Casimir bounds for V₁₂ as a polyhedron of 8 triangles and 6 quadrilaterals

All 12 sites are V⁴⁺ (s = 1/2). H = Σ J Sᵢ·Sⱼ over 24 bonds (model values, cm⁻¹):
J = 20 on the path 1–2–…–12, 1–5, 1–6, 2–4, 3–6, 3–10, 4–10, 4–11, 5–7, 6–9, 7–9, 7–11, 8–12, 10–12
Bound E₀, the lowest of its 4096 energies, by splitting H into solvable pieces.

Bounds, including those in the coupled state's steps, are rounded outwards (lower ones down, upper ones up). Gaps, the slack and its shares come from the printed numbers.

If H is a sum of pieces, E₀ is at least the sum of their lowest eigenvalues. S(A) sums the spins on the sites A, so S(A)² = Σ s(s+1) + 2Σ Sᵢ·Sⱼ. Two such spins of sizes a and b, coupled to c (written a ⊗ b → c), have S(A)·S(B) = [c(c+1) − a(a+1) − b(b+1)]/2. Images are under the 4 symmetries generated by (1 2)(3 5)(4 6)(7 10)(8 12)(9 11) and (1 12)(2 8)(3 9)(4 7)(5 11)(6 10).

Minimizing each bond, E₀ ≥ −24×20×(1/2)×(1/2 + 1) = −360. That would need S₄·S(2,3,5,10,11) = −5×0.75 = −3.75, below its minimum −1.75.

A star is a site with some of its neighbours. A linear program shares the couplings among stars:
  10 S₄·S(2,3,5,10,11) ≥ −10×(1/2)×(5/2 + 1) = −17.5; likewise S₆·S(1,3,5,7,9), S₇·S(5,6,8,9,11) and S₁₀·S(3,4,9,11,12)
  10 S₃·S(2,4,6,10) ≥ −10×(1/2)×(2 + 1) = −15; likewise S₅·S(1,4,6,7), S₉·S(6,7,8,10) and S₁₁·S(4,7,10,12)
  10 S₁·S(2,5,6) ≥ −10×(1/2)×(3/2 + 1) = −12.5; likewise S₂·S(1,3,4), S₈·S(7,9,12) and S₁₂·S(8,10,11)
Pairs in several pieces get their full J: 2×10 = 20 on 1–2, 1–5, 1–6, 3–4, 3–6, 3–10, 4–10 (and pairs equivalent by symmetry). So E₀ ≥ −4×17.5 − 4×15 − 4×12.5 = −180. Triangles such as S(1,5,6)² gain nothing. Bicliques such as S(1,3)·S(2,6) gain nothing.

Any state's mean energy bounds E₀ from above. A collinear state with 2, 5, 6, 8, 10, 11 down frustrates 3–4, 5–6, 7–9, 10–11 and gives −20×5 + 4×5 = −80. In a coupled state Sᵢ acts as gᵢS(A) (projection theorem), with g = 1 at first. Joining A to B adds the energy K times the product S(A)·S(B), where K = Σ J gᵢgⱼ over the bonds between them:
  Align S(1,4,7) to 3/2: g = 1/3.
  Align S(2,6,10) to 3/2: g = 1/3.
  S(1,4,7) with S₅, 3/2 ⊗ 1/2 → 1: product (2 − 3.75 − 0.75)/2 = −1.25, K = 3×20×(1/3) = 20, energy −25; g scales by (3.75 − 1.25)/2 = 5/4 and −1/4.
  S(1,4,5,7) with S₁₂, 1 ⊗ 1/2 → 3/2: product (3.75 − 2 − 0.75)/2 = 0.5, K = 0, energy 0; g scales by (2 + 0.5)/3.75 = 2/3 and 1/3.
  S(1,4,5,7,12) with S₁₁, 3/2 ⊗ 1/2 → 1: product (2 − 3.75 − 0.75)/2 = −1.25, K = 2×20×(5/18) + 20×(1/3) = 160/9, energy −200/9; g scales by (3.75 − 1.25)/2 = 5/4 and −1/4.
  S(1,4,5,7,11,12) with S₉, 1 ⊗ 1/2 → 3/2: product (3.75 − 2 − 0.75)/2 = 0.5, K = 20×(25/72) = 125/18, energy 125/36; g scales by (2 + 0.5)/3.75 = 2/3 and 1/3.
  S(1,4,5,7,9,11,12) with S₈, 3/2 ⊗ 1/2 → 1: product (2 − 3.75 − 0.75)/2 = −1.25, K = 20×(25/108) + 20×(1/3) + 20×(5/18) = 455/27, energy −2275/108; g scales by (3.75 − 1.25)/2 = 5/4 and −1/4.
  S(2,6,10) with S₃, 3/2 ⊗ 1/2 → 1: product (2 − 3.75 − 0.75)/2 = −1.25, K = 3×20×(1/3) = 20, energy −25; g scales by (3.75 − 1.25)/2 = 5/4 and −1/4.
  S(1,4,5,7,8,9,11,12) with S(2,3,6,10), 1 ⊗ 1 → 0: product (0 − 2 − 2)/2 = −2, K = 5×20×(125/432)×(5/12) + 20×(−1/4)×(125/432) + 20×(−25/144)×(5/12) + 2×20×(5/12)×(5/12) + 20×(−5/24)×(5/12) + 20×(25/72)×(5/12) > 17.2646, energy < −34.529.
So E₀ ≤ −2×25 − 200/9 + 125/36 − 2275/108 − 34.529 < −124.34, with S = 0.

method | certified E₀ | relative gap to −136.42
24 bonds | ≥ −360.00 | 164%
+ 164 stars | ≥ −180.00 | 32%
+ 8 triangles | ≥ −180.00 | 32%
+ 14 bicliques | ≥ −180.00 | 32%
+ mixtures of S(A)², S(B)², S(A)·S(B) on pairs, ≤ 6 connected sites, stars or bicliques (0.4 s) | ≥ −148.32 | 8.7%
SDP, ⟨O†O⟩ ≥ 0 for O linear in the spins (21 moments, <0.1 s) | ≥ −241.22 | 77%
SDP, O quadratic (426 moments, 0.5 s) | ≥ −138.33 | 1.4%
collinear | ≤ −80.00 | 41%
coupled | ≤ −124.34 | 8.9%
diagonalization (blocks ≤ 297, <0.1 s) | −136.43 to −136.42 | 0

Uncertified ⟨Sᵢ·Sⱼ⟩, averaged over images, in the ground state (coupled state in brackets): −0.495 (−0.294) on 1–2, −0.326 (−0.417) on 1–5, −0.282 (−0.265) on 1–6, 0.049 (0.159) on 3–4, −0.468 (−0.382) on 3–6, −0.365 (−0.382) on 3–10, −0.132 (−0.241) on 4–10. The last split's slack, −136.42 + 180 = 43.58, divides among its pieces by how far their means in that state (from unrounded correlations) exceed their minima:
piece | mean | minimum | share with images
10 S₄·S(2,3,5,10,11) | −11.97 | −17.5 | 51%
10 S₃·S(2,4,6,10) | −11.1 | −15 | 36%
10 S₁·S(2,5,6) | −11.03 | −12.5 | 13%

Diagonalization finds S = 0 for the ground state. It puts other total spins, led by 1, above −123.06, so at least 13.36 cm⁻¹ higher.